A donor in an oblate valley

The masses along x, y and z are 1, 1 and 0.2. In effective atomic units H = ½p_x² + ½p_y² + 2.5p_z² − 1/r. Enclose E, the third level with L_z = m = 2 and even parity under z → −z, in the 3D continuum.

Bounds are rounded outwards (lower ones down, upper ones up). Gaps and percentages come from the printed numbers.

Lowering every inverse mass to 1 leaves a Coulomb level with n = 5, so E ≥ −1/(2·1·5²) ≥ −0.02000.

To prove E ≥ ε, show that H − ε has at most two negative eigenvalues. For a share t of the kinetic energy, write H − ε = [t(p² + λ²)/2 − 1/r] + W. The bracket is diagonal in the Sturmians, which are Coulomb functions with the common exponent λ and ⟨1/r⟩ = 1. Its entries are tλn − 1, with n = radial nodes + ℓ + 1, so only the first few are negative. W is a sum of squares ‖Xψ‖². Projecting each Xψ on a few Sturmians can only lower it, and leaves a finite matrix (Bazley–Fox).

Take t = 1, λ = 0.19 and ε = −0.01806, so that W = 2p_z² + 0.00001. Drop the last term, which is positive. Let c₁ to c₁₂ be ψ's coefficients on (nℓ) = 3d, 4d, 5d, 5g, 6d, 6g, 7d, 7g, 7i, 8d, 8g, 8i. The bracket is nonnegative on all others, and on these it gives
  −0.43c₁² − 0.24c₂² − 0.05c₃² − 0.05c₄² + 0.14c₅² + 0.14c₆² + 0.33c₇² + 0.33c₈² + 0.33c₉² + 0.52c₁₀² + 0.52c₁₁² + 0.52c₁₂².
Projected on n ≤ 7, the term in p_z² adds
  0.1624(c₁ + (23√6/141)c₂ − 0.02321c₃ − 1.474c₄ − (4√14/329)c₅ − 0.5595c₆ − (√14/47)c₇ − 0.2783c₈ − (5√7/329)c₁₀ − 0.1193c₁₁)²
  + 0.1860(c₂ + (3√14/23)c₃ + (√42/69)c₄ − (4√21/161)c₅ − 1.400c₆ − (√21/23)c₇ − (√2310/69)c₈ − (5√42/322)c₁₀ − 0.2985c₁₁)²
  + 0.1983(c₃ + (√3/9)c₄ + (5√6/28)c₅ + (√30/42)c₆ − (√6/6)c₇ − (√165/9)c₈ − (5√3/42)c₁₀ − (√165/21)c₁₁)²
  + 0.3979(c₄ + (3√10/35)c₆ − (√55/55)c₈ − 1.223c₉ − (3√55/385)c₁₁ − 0.3269c₁₂)²
  + 0.1745(c₅ + (2√5/15)c₆ − (√2/3)c₁₀ − (2√110/15)c₁₁)²
  + 0.3800(c₆ − (√22/22)c₁₁ − (4√11/11)c₁₂)².
The sum has the diagonal −0.268, −0.0281, 0.193, 0.710, 0.355, 0.984, 0.371, 0.844, 0.925, 0.569, 0.973, 1.12. Eliminating c₁₂ down to c₁ gives the pivots 1.12, 0.963, 0.547, 0.902, 0.787, 0.346, 0.719, 0.248, 0.425, 0.034, −0.168, −0.398. With only two negative pivots, E ≥ −0.01806.

Now every square is projected on n ≤ N + 1 and ℓ ≤ max ℓ + 1. The upper bound is Rayleigh–Ritz's on n ≤ N, with its own λ, and both are checked in interval arithmetic.
N | max ℓ | functions | λ | t | lower | upper | gap/binding | seconds, given λ
5 | 4 | 4 | 0.2 | 0.87 | −0.0177 | −0.0127 | 0.32 | 0.04
7 | 6 | 9 | 0.2 | 0.81 | −0.01624 | −0.01476 | 0.095 | 0.04
9 | 8 | 16 | 0.2 | 0.78 | −0.01577 | −0.01536 | 0.026 | 0.04
12 | 11 | 30 | 0.25 | 0.49 | −0.015573 | −0.015521 | 0.0033 | 0.06
16 | 12 | 54 | 0.25 | 0.49 | −0.0155500 | −0.0155454 | 3.0e-4 | 0.05
22 | 14 | 98 | 0.3 | 0.34 | −0.01554738 | −0.01554707 | 2.0e-5 | 0.07
30 | 17 | 168 | 0.3 | 0.34 | −0.015547235 | −0.015547201 | 2.2e-6 | 0.1
42 | 21 | 310 | 0.4 | 0.19 | −0.01554721728 | −0.01554721658 | 4.5e-8 | 0.2
The binding energy obeys 0.01554721658 ≤ −E ≤ 0.01554721728, and relative gaps use its lower end. The earlier lower bounds fall short of the best upper one by 29% (heaviest mass) and 16% (the worked projection).

At N = 22 and ε = −0.01554738, W = 0.33(p_x² + p_y²) + 2.33p_z² + 0.00024738. Without the term in p_x² + p_y², the bound is −0.037; without p_z², the bound is −0.029.

Keeping only the lowest angular momenta, at N = 22 and the same λ, with t searched afresh:
max ℓ | its weight in ψ at N = 42 (uncertified) | lower | upper
2 | 0.8960 | −0.0217 | −0.0127
4 | 0.0870 | −0.0167 | −0.01490
6 | 0.0144 | −0.01570 | −0.01541
8 | 0.0022 | −0.015570 | −0.015523
10 | 3.2e-4 | −0.0155508 | −0.0155432

The best Ritz function's moments (uncertified) are ⟨1/r⟩ ≈ 0.0311, ⟨x² + y²⟩ ≈ 1750, ⟨z²⟩ ≈ 430, ⟨p_x² + p_y²⟩ ≈ 0.0253 and ⟨p_z²⟩ ≈ 0.00116.

Other levels, bounded the same way:
sector | level | lower | upper | level − E ≥ | ≤
m = 0, even in z | 1 | −0.269355 | −0.269334 | −0.253808 | −0.253786
m = 0, odd in z | 1 | −0.042784 | −0.042782 | −0.027237 | −0.027234
m = 1, even in z | 1 | −0.083655 | −0.083650 | −0.068108 | −0.068102
m = 2, even in z | 1 | −0.041162 | −0.041161 | −0.025615 | −0.025613

Varying the mass along z:
mass along z | binding at least | at most
0.06 | 0.011959 | 0.011960
0.14 | 0.014502 | 0.014503
0.2 | 0.015547 | 0.015548
0.28 | 0.016509 | 0.016511